A one-dimensional cluster A₂B₂ with contact forces

The real line holds two bosons A of mass 1 and two bosons B of mass 9. H = Σpᵢ²/2mᵢ + Σgᵢⱼδ(xᵢ − xⱼ) over six pairs (ħ = 1), where g(AA) = −1, g(AB) = −3 and g(BB) = −3. Is A₂B₂ stable, and where is the bottom E of its spectrum?

Decimal bounds, including those on the margin of stability, are rounded outwards (lower ones down, upper ones up). Percentages come from the printed bounds.

A pair of reduced mass μ has the cusp exp(−κ|x|), with κ = −μg: κ(AA) = 1 × 1/2 = 1/2, κ(AB) = 3 × 9/10 = 27/10 and κ(BB) = 3 × 9/2 = 27/2. So A₂ is bound at −½ × 1/2 × 1 = −1/4, AB is bound at −½ × 27/10 × 3 = −81/20 and B₂ is bound at −½ × 27/2 × 3 = −81/4.

Hall–Post: the internal kinetic energy is the sum of the pairs' relative ones with weights (mᵢ + mⱼ)/20, and each weight divides that pair's energy. That gives E ≥ −(1/4)/(1/10) − 4 × (81/20)/(1/2) − (81/4)/(9/10) = −287/5 = −57.4000.

Barta: E is at least the least Hψ/ψ of any positive ψ. The product ψ of the six cusps cancels every δ, and decays in each gap at the rate a = Σκ of the pairs spanning it. With vᵢ = −∂ᵢ ln ψ/mᵢ, the four orderings up to reflection have
ordering | a | v | Hψ/ψ = −Σ½mv² | probability
AABB | 59/10, 54/5, 189/10 | −59/10, −49/10, −9/10, 21/10 | −3481/200 − 2401/200 − 729/200 − 3969/200 = −529/10 | 0.3944
ABAB | 59/10, 97/5, 189/10 | −59/10, −3/2, 1/2, 21/10 | −3481/200 − 81/8 − 1/8 − 3969/200 = −95/2 | 0.2196
ABBA | 59/10, 97/5, 59/10 | −59/10, −3/2, 3/2, 59/10 | −3481/200 − 81/8 − 81/8 − 3481/200 = −2753/50 | 0.3517
BAAB | 189/10, 97/5, 189/10 | −21/10, −1/2, 1/2, 21/10 | −3969/200 − 1/8 − 1/8 − 3969/200 = −1997/50 | 0.0343
The least value, in ABBA, proves E ≥ −2753/50 = −55.0600. The probabilities go as 1/Πa, halved for ABBA and BAAB with no separate mirror image, and averaging with their unrounded values gives E ≤ −52.0297.

The v need not be a gradient. Squaring ∂ᵢ + mᵢvᵢ proves E ≥ −max Σ½mv² whenever the separation speeds of two neighbours, before and after their exchange, add up to at least −2g: 2 for AA, 6 for AB and 6 for BB. The optimum rounds to this, with v reversed and negated in mirror images.
ordering | v | Σ½mv²
AABB | −5.84, −4.84, −0.91, 2.09 | 52.1485
ABAB | −5.76, −1.66, 0.41, 2.26 | 52.05725
ABBA | −5.65, −1.5, 1.5, 5.65 | 52.1725
BAAB | −2.4, −0.5, 0.5, 2.4 | 52.09
In AABB, for instance, AA has 2 × 1 = 2, AB has 3.93 + 2.07 = 6 with ABAB and BB has 2 × 3 = 6. Hence E ≥ −52.1725.

For an upper bound, let the rate in a gap depend freely on the two groups that it separates: a = 5.7 for A–AB₂, 19.2 for B–A₂B, 10.6 for A₂–B₂ and 19.6 for AB–AB.
ordering | probability | v | Σ½mv² | contacts Σga
AABB | 0.3950 | −5.7, −4.9, −43/45, 32/15 | 52.84 | −5.7 − 31.8 − 57.6 = −95.1
ABAB | 0.2136 | −5.7, −139/90, 0.4, 32/15 | 47.54 | −17.1 − 58.8 − 57.6 = −133.5
ABBA | 0.3597 | −5.7, −139/90, 139/90, 5.7 | 53.96 | −17.1 − 58.8 − 17.1 = −93
BAAB | 0.0317 | −32/15, −0.4, 0.4, 32/15 | 41.12 | −57.6 − 19.6 − 57.6 = −134.8
The unrounded entries give E ≤ −52.0676, and sums of 3, 8 and 24 such functions, with identical particles told apart and then symmetrized, give −52.0794, −52.0861 and −52.0878 (1.0 s).

Against E ≤ −52.0878, relative gaps are 10% for Hall–Post, 5.7% for Barta and 0.094% for the unrounded v, whose bound is −52.1370 (10 ms). Uncertified, the optimum's multipliers (and the trial state) give probability 0.398 (0.396) to AABB, 0.369 (0.362) to ABBA and 0.205 (0.212) to ABAB, the trial state's three likeliest orderings, while ⟨δ⟩ is 2.93 (2.91) for AA, 4.80 (4.78) for AB and 14.57 (14.63) for BB.

The same bound on the fragments gives thresholds of at least −34.7605 for A + AB₂, −41/2 for A₂ + B₂, at least −9.6619 for B + A₂B and −81/10 for AB + AB. So A₂B₂ is stable, by at least 17.3273, or about 33% of |E|.